Certified bond orders and spin densities of 1,8-naphthoquinodimethane in the extended Hubbard model

The molecule is C₁₂H₁₀, with the SMILES [CH2]c1cccc2cccc([CH2])c12. Its 12 carbons, numbered in that order, have one π orbital each, and the 13 bonds are 1–2–…–11, 2–12, 6–12 and 10–12. The Hamiltonian is H = −t Σ hᵢⱼ + U Σ nᵢ↑nᵢ↓ + V Σ (nᵢ − 1)(nⱼ − 1), where hᵢⱼ = Σσ (c†ᵢσ cⱼσ + h.c.) hops along a bond. Here t = 1, U = 4 and V = 1.5 on the bonds, so energies are in units of t.

Consider the lowest state of this finite lattice model with 12 π electrons and total spin S = Sᶻ = 1, or the equal mixture if there are several. We bound its expectation values of 12 local operators X, such as h₄₅, Sᶻ₁, n₁↑n₁↓ and S₄·S₅. A bond's order is ⟨hᵢⱼ⟩/2.

Bounds are rounded outwards (lower ones down, upper ones up, after a tiny safety margin that can shift even round values). Ratios and percentages come from the printed numbers.

The Hückel levels are ±2.394, ±1.732, ±1.506, ±1 (twice) and 0 (twice), so 12 free electrons leave an open shell, with two in the two orbitals at 0. A Lanczos vector of spin 1 over 627,264 determinants shows that the lowest triplet has ⟨H⟩ ≤ −9.2385, against −8.2221 for the best determinant found, a correlation energy of 1.0164. So that triplet's ⟨X⟩ lies between the least and greatest values over all moments that obey its ceiling on ⟨H⟩, make ⟨A†B⟩ a positive semidefinite matrix, and have ⟨A†Z⟩ = 0 for Z = Σnᵢ − 12 and the total Sᶻ − 1 and S⁺. They are also invariant under particle–hole conjugation and the symmetry (1↔11, 2↔10, 3↔9, 4↔8, 5↔7). A and B run over 1, cᵢσ, nᵢ, nᵢ↑nᵢ↓, cᵢ↑cᵢ↓ and the spins Sᵢ and the families below, together with adjoints, spin-rotated images and i ↔ j.

level | added | moments | ⟨H⟩ ≥ | room under the ceiling | room/correlation energy | seconds for all X
1 | nᵢ↓cᵢ↑ on the 12 atoms | 400 | −13.3630 | 4.1245 | 406% | 5.1
2 | c†ᵢσ cⱼσ′ and cᵢσ cⱼσ′ on the 13 bonds | 1053 | −10.2769 | 1.0384 | 102% | 44
3 | Sᶻᵢcⱼ↑ + S⁻ᵢcⱼ↓ on the 13 bonds | 1439 | −10.1096 | 0.8711 | 86% | 83
4 | stationarity conditions, ⟨[H, A†B]⟩ = 0, true of any eigenstate, for A and B of the form cᵢ↑ or nᵢ↓cᵢ↑ | 1561 | −10.1050 | 0.8665 | 85% | 150

Each end of each interval on ⟨X⟩ has its own verified certificate.

X | free electrons | level 1 | level 2 | level 3 | level 4 | symmetry-averaged trial state
h₁₂ | 1.330 | [−1.04, 2.01] | [−0.02, 1.80] | [0.074, 1.765] | [0.209, 1.672] | 1.076
h₂₃ | 1.047 | [−0.94, 2.01] | [0.20, 1.74] | [0.253, 1.693] | [0.299, 1.668] | 1.013
h₂,₁₂ | 0.939 | [−0.93, 1.42] | [0.21, 1.37] | [0.261, 1.352] | [0.299, 1.346] | 0.875
h₃₄ | 1.353 | [−0.90, 2.01] | [0.31, 1.85] | [0.393, 1.810] | [0.425, 1.781] | 1.176
h₄₅ | 1.330 | [−0.91, 2.01] | [0.30, 1.84] | [0.385, 1.804] | [0.448, 1.794] | 1.229
h₄₅ − h₂,₁₂ | 0.391 | [−2.14, 2.57] | [−0.84, 1.29] | [−0.736, 1.243] | [−0.681, 1.207] | 0.354
Sᶻ₁ | 0.256 | [−0.31, 0.51] | [−0.20, 0.51] | [−0.172, 0.500] | [−0.135, 0.476] | 0.338
Sᶻ₂ | 0.000 | [−0.31, 0.48] | [−0.25, 0.31] | [−0.243, 0.284] | [−0.203, 0.223] | −0.094
n₁↑n₁↓ | 0.184 | [−0.01, 0.49] | [−0.01, 0.27] | [0.000, 0.251] | [0.006, 0.225] | 0.080
n₆↑n₆↓ | 0.250 | [−0.01, 0.51] | [0.02, 0.44] | [0.045, 0.425] | [0.046, 0.424] | 0.190
S₂·S₁₂ | −0.083 | [−0.73, 0.73] | [−0.51, 0.19] | [−0.416, 0.123] | [−0.415, 0.122] | −0.145
S₄·S₅ | −0.166 | [−0.74, 0.74] | [−0.61, 0.16] | [−0.578, 0.102] | [−0.572, 0.097] | −0.290

No level proves that bond 4–5 has a higher order than 2–12, that the interaction lowers ⟨n₁↑n₁↓⟩, that the interaction lowers ⟨S₄·S₅⟩ or that the spin density on atom 2 is negative, as in the trial state. Subtracting level 4's intervals of h₄₅ and h₂,₁₂ would give [−0.898, 1.495], 1.27 times as wide as bounding the difference itself. Stationarity narrows the intervals by 0.4% for S₂·S₁₂ up to 19% for Sᶻ₂.

A worse trial state raises the ceiling. At level 3 the interval for h₂,₁₂ then grows like this:

ceiling raised by | room | interval | width/√room
0 | 0.8711 | [0.261, 1.352] | 1.2
0.9 | 1.7711 | [−0.176, 1.410] | 1.2
3 | 3.8711 | [−0.909, 1.415] | 1.2
10 | 10.8711 | [−1.415, 1.415] | 0.86

From the first row to the third, the width goes as the room to the power 0.51, near the ½ expected if the least energy at fixed ⟨X⟩ is quadratic in ⟨X⟩.